20 + 1 unequal charges on the sphere S² with the Coulomb repulsion 1/r

21 classical particles lie on the unit sphere in ℝ³: 20 of kind A with charge q = 1 and 1 of kind B with charge q = 3. A pair at chord distance r has the energy qq′ times 1/r. Enclose the lowest total energy E₀.

Bounds are rounded outwards (lower ones down, upper ones up). Unless stated otherwise, gaps come from the printed bounds, and shares of the gap are rounded so that they add up.

With t = x·y = 1 − r²/2, two unit charges have f(t) = 1/(2 − 2t)^(1/2). The zonal polynomials of S² are P₁ = t, P₂ = (3t² − 1)/2, P₃ = (5t³ − 3t)/2, P₄ = (35t⁴ − 30t² + 3)/8, … By the addition theorem, Σ_ij z_i z_j P_k(t_ij) ≥ 0 for any weights z.

First take z = q. Then any h = Σ c_k P_k ≤ f with c₁, c₂, … ≥ 0 gives E₀ ≥ [529c₀ − 29h(1)]/2, as Σq = 23 and Σq² = 29. That is the Delsarte–Yudin problem for M = 529/29 ≈ 18.241 equal particles. If their low multipoles vanished, a particle's partners would have Σ t^j = M⟨t^j⟩ − 1, with the uniform average ⟨t^j⟩, that is −1, 5.0805, −1, 2.6483, −1, 1.6059, … The best h of degree m touches f at the nodes t of their Gauss or Radau rule, with weights w, and proves 14.5 Σ w f. The table uses the unrounded t and w.
m | t (w) | f(t) | lower bound
1 | −0.058 (17.24) | 0.6875 | 171.8
2 | −1 (4.26), 0.251 (12.98) | 0.5000, 0.8172 | 184.6
3 | −0.610 (8.43), 0.470 (8.82) | 0.5573, 0.9710 | 192.19
4 | −1 (1.83), −0.357 (8.52), 0.561 (6.9) | 0.5000, 0.6071, 1.067 | 194.90
5 | −0.807 (4.35), −0.131 (7.26), 0.614 (5.64) | 0.5260, 0.6649, 1.138 | 196.11
6 | −1 (0.79), −0.691 (4.59), −0.056 (6.55), 0.626 (5.31) | 0.5000, 0.5438, 0.6881, 1.156 | 196.32

A single h touches f at the same t for all pairs, whatever their charges. Instead give pairs of the kinds a and b their own h_ab = c_ab + Σ G_k[a, b] P_k ≤ f. If the matrices G_k are positive semidefinite, each multipole term T_k = ½ Σ_ij q_i q_j G_k[a_i, a_j] P_k(t_ij) is nonnegative, and E is a constant plus Σ_pairs qq′(f − h_ab) + Σ T_k. A certificate of degree 4, checked in interval arithmetic, is
h_AA = 0.84859 + 0.5854 P₁ + 0.3571 P₂ + 0.1891 P₃ + 0.0688 P₄
h_AB = 0.82779 + 0.5138 P₁ + 0.2682 P₂ + 0.1087 P₃ + 0.0265 P₄
The lone B has no pair of its own, and G_k[B, B] = 0.451, 0.2015, 0.0626, 0.0103. The G_k pass an exact positivity test, with determinants 2.5×10⁻⁵, 2.4×10⁻⁵, 2.2×10⁻⁵, 6.4×10⁻⁶. The constant is qq′c_ab for each pair, less ½q² Σ_k G_k[a, a] for each particle:
E₀ ≥ 190 × 0.84859 + 60 × 0.82779 − 10 × 1.2004 − 4.5 × 0.7254 = 195.6312.

Semidefinite programs give the best certificates. The middle columns are the dual optimum's nearest shell with at least 0.05 partners, as t (partners), and are uncertified.
degree | A around A | A around B | lower bound | seconds
1 | −0.035 (19) | −0.131 (20) | 171.9 | 0.08
2 | 0.283 (14.31) | 0.144 (15.15) | 184.9 | 0.1
4 | 0.605 (7.51) | 0.38 (9.15) | 195.64 | 0.2
6 | 0.687 (5.26) | 0.464 (7.25) | 197.697 | 0.3
8 | 0.693 (5.06) | 0.492 (6.53) | 197.828 | 0.3
13 | 0.696 (4.95) | 0.493 (6.5) | 197.853 | 0.6
22 | 0.696 (4.95) | 0.493 (6.5) | 197.853 | 1.1

The best of 800 numerical descents (point group Cs) has its nearest pairs in these ranges (up to four in a row).
pairs | t (partners) | energy of all such pairs
A around A | 0.76 to 0.52 (5), 0.38 to 0.29 (0.5), 0.23 to −0.99 (13.5) | 154.2152
A around B | 0.51 to 0.5 (4), 0.44 (2), 0.37 (1), −0.1 (2) | 43.7851
So 197.853 ≤ E₀ ≤ 198.001. Relative to the correlation energy (the 52.00 saved over random positions), the gap is 3.2% with a single h of degree 6, and with matrices 50% at degree 1, 25% at 2, 4.5% at 4, 0.58% at 6, 0.33% at 8, 0.28% at 13 and 0.28% at 22.

From unrounded values, the last gap comes from f − h on AA pairs (39%), T₇ (17%), T₆ (14%), T₃ (10%) and other terms, each no larger (20% in all). In the degree-22 certificate, the top eigenvectors of G₁, G₂, …, times the charges, weight a B 2.5, 2.02, 1.44, 0.76, 0.02, −0.79 times as much as an A, against the charge ratio 3.